Density-matrix conditions for a seven-site cluster with 10 bonds in the Hubbard model

The seven sites have one orbital each, and the 10 bonds are 1–2–3–4–5–6, 1–6, 1–7, 2–5, 3–6 and 4–7. The Hamiltonian is H = −t Σ hᵢⱼ + U Σ nᵢ↑nᵢ↓, where hᵢⱼ = Σσ (c†ᵢσ cⱼσ + h.c.) hops along a bond. Here t = −1 and U = 3, so energies are in units of |t|.

We bound E₀, the lowest energy of this finite lattice model with four electrons and any spin, by minimizing ⟨H⟩ under conditions that every two-electron density matrix obeys. The dual solutions are verified in interval arithmetic.

Bounds are rounded outwards (lower ones down, upper ones up). Gaps, gains and their percentages come from the printed numbers, and those marked ≤ are rounded up.

The one-electron levels are −2.732, −1.709, 0 (twice), 0.732, 0.806 and 2.903, so four free electrons close a shell below a gap of 1.709. The best determinant found gives E₀ ≤ −7.0611 and a Lanczos vector of spin 0 over 441 determinants gives E₀ ≤ −7.5288, a correlation energy of 0.4677.

Averaged over spin rotations and the eight permutations of the sites that preserve H, the one- and two-electron density matrices have 156 distinct entries, which fix ⟨H⟩ and are tied by ⟨Σnᵢ⟩ = 4 and ⟨c†c(Σnᵢ − 4)⟩ = 0. Condition D asks for ⟨A†A⟩ ≥ 0 for every combination A of products cc, which gives blocks of 28 singlet and 21 triplet pairs. Alone, it lets all 6 electron pairs take the ground state of two electrons with the one-body terms divided by 3. That energy is at least −1.6051 for a singlet and −1.4805 for a triplet, so E₀ ≥ 6×(−1.6051) = −9.6306. This puts 3.68 electrons in one orbital.

Q does the same for c†c†, and G for c†c less a constant, with 49 charge and 49 spin operators. T1 and T2 ask for ⟨A†A + AA†⟩ ≥ 0 with A made of ccc or of c†cc, in which three-electron terms cancel; T2 has 343 spin-½ and 147 spin-3/2 operators. Symmetry splits the blocks further.

conditions | largest block | seconds | E₀ ≥ | gap/correlation energy
DQ | 11 | 0.08 | −7.960 | 92%
DG | 15 | 0.1 | −7.5820 | 11%
DQG | 15 | 0.2 | −7.5685 | 8.5%
DQG + T1 | 30 | 0.3 | −7.5506 | 4.7%
DQG + T2 terms within a bond | 21 | 0.2 | −7.5685 | 8.5%
DQG + T2 terms on any two sites | 39 | 0.3 | −7.5519 | 4.9%
DQG + T1 + T2 | 93 | 2.1 | −7.5307 | 0.41%

The optima found violate the missing conditions by these lowest eigenvalues, for A with a unit vector of coefficients over distinct products of spin orbitals.

optimum | Q (singlet, triplet) | G (charge, spin) | T1 (spin ½, 3/2) | T2 (spin ½, 3/2)
D | −0.90, −0.90 | −0.39, −3.7 | −0.95, −0.94 | −3.7, −3.7
DQ | imposed | −0.048, −0.12 | −0.040, −0.022 | −0.12, −0.14
DG | −0.019, ≥ 0 | imposed | −0.019, ≥ 0 | −0.032, −0.0069
DQG | imposed | imposed | −0.0075, ≥ 0 | −0.019, −0.0066
DQG + T1 | imposed | imposed | imposed | −0.0072, −0.0031

A most violated T2 operator at the DQG optimum has 1%, 60% and 39% of its weight on one, two and three sites. Of the 0.0378 that T1 and T2 gain together, T1 alone brings 47% and T2 within bonds 0%. Taking one block out of DQG lowers its unrounded bound by 0.227 for D's singlets, 0.145 for G's spin block, 0.013 for Q's singlets, 0.012 for G's charge block and 0.011 for D's triplets, and by under 0.001 for Q's triplets. Some of the uncertified optimal moments compare with the symmetry-averaged trial state's as follows.

moment | DQ | DQG | all five | trial state
⟨n₁⟩ | 0.701 | 0.706 | 0.710 | 0.710
⟨n₂⟩ | 0.477 | 0.469 | 0.465 | 0.464
⟨n₇⟩ | 0.692 | 0.713 | 0.721 | 0.721
⟨n₁↑n₁↓⟩ | 0.039 | 0.067 | 0.072 | 0.073
⟨n₂↑n₂↓⟩ | 0.007 | 0.023 | 0.026 | 0.026
⟨n₇↑n₇↓⟩ | 0.040 | 0.061 | 0.066 | 0.067
⟨h₁₂⟩ | −0.812 | −0.819 | −0.821 | −0.821
⟨h₁₇⟩ | −1.133 | −1.148 | −1.166 | −1.168
⟨h₂₃⟩ | −0.720 | −0.714 | −0.714 | −0.713
⟨S₁·S₂⟩ | −0.104 | −0.082 | −0.080 | −0.081
⟨S₁·S₇⟩ | −0.234 | −0.193 | −0.197 | −0.198
⟨S₂·S₃⟩ | −0.069 | −0.056 | −0.055 | −0.055
natural occupation 1 | 1.957 | 1.949 | 1.946 | 1.946
natural occupation 2 | 1.862 | 1.890 | 1.915 | 1.917
natural occupation 3 | 0.043 | 0.050 | 0.048 | 0.048
natural occupation 4 | 0.043 | 0.040 | 0.035 | 0.035

As the electron number N varies, the first three rungs give these lower bounds.

N | best determinant | trial spin | E₀ ≤ | DQ | DG | DQG | last gap/correlation energy
2 | −4.93675 | 0 | −5.09849 | −5.09850 | −5.09850 | −5.09850 | ≤0.01%
3 | −6.448 | 1/2 | −6.644 | −6.788 | −6.663 | −6.658 | 7.1%
4 | −7.0611 | 0 | −7.5288 | −7.960 | −7.5820 | −7.5685 | 8.5%
5 | −6.503 | 1/2 | −7.005 | −7.895 | −7.285 | −7.271 | 53%
6 | −5.978 | 0 | −6.503 | −7.437 | −6.780 | −6.741 | 45%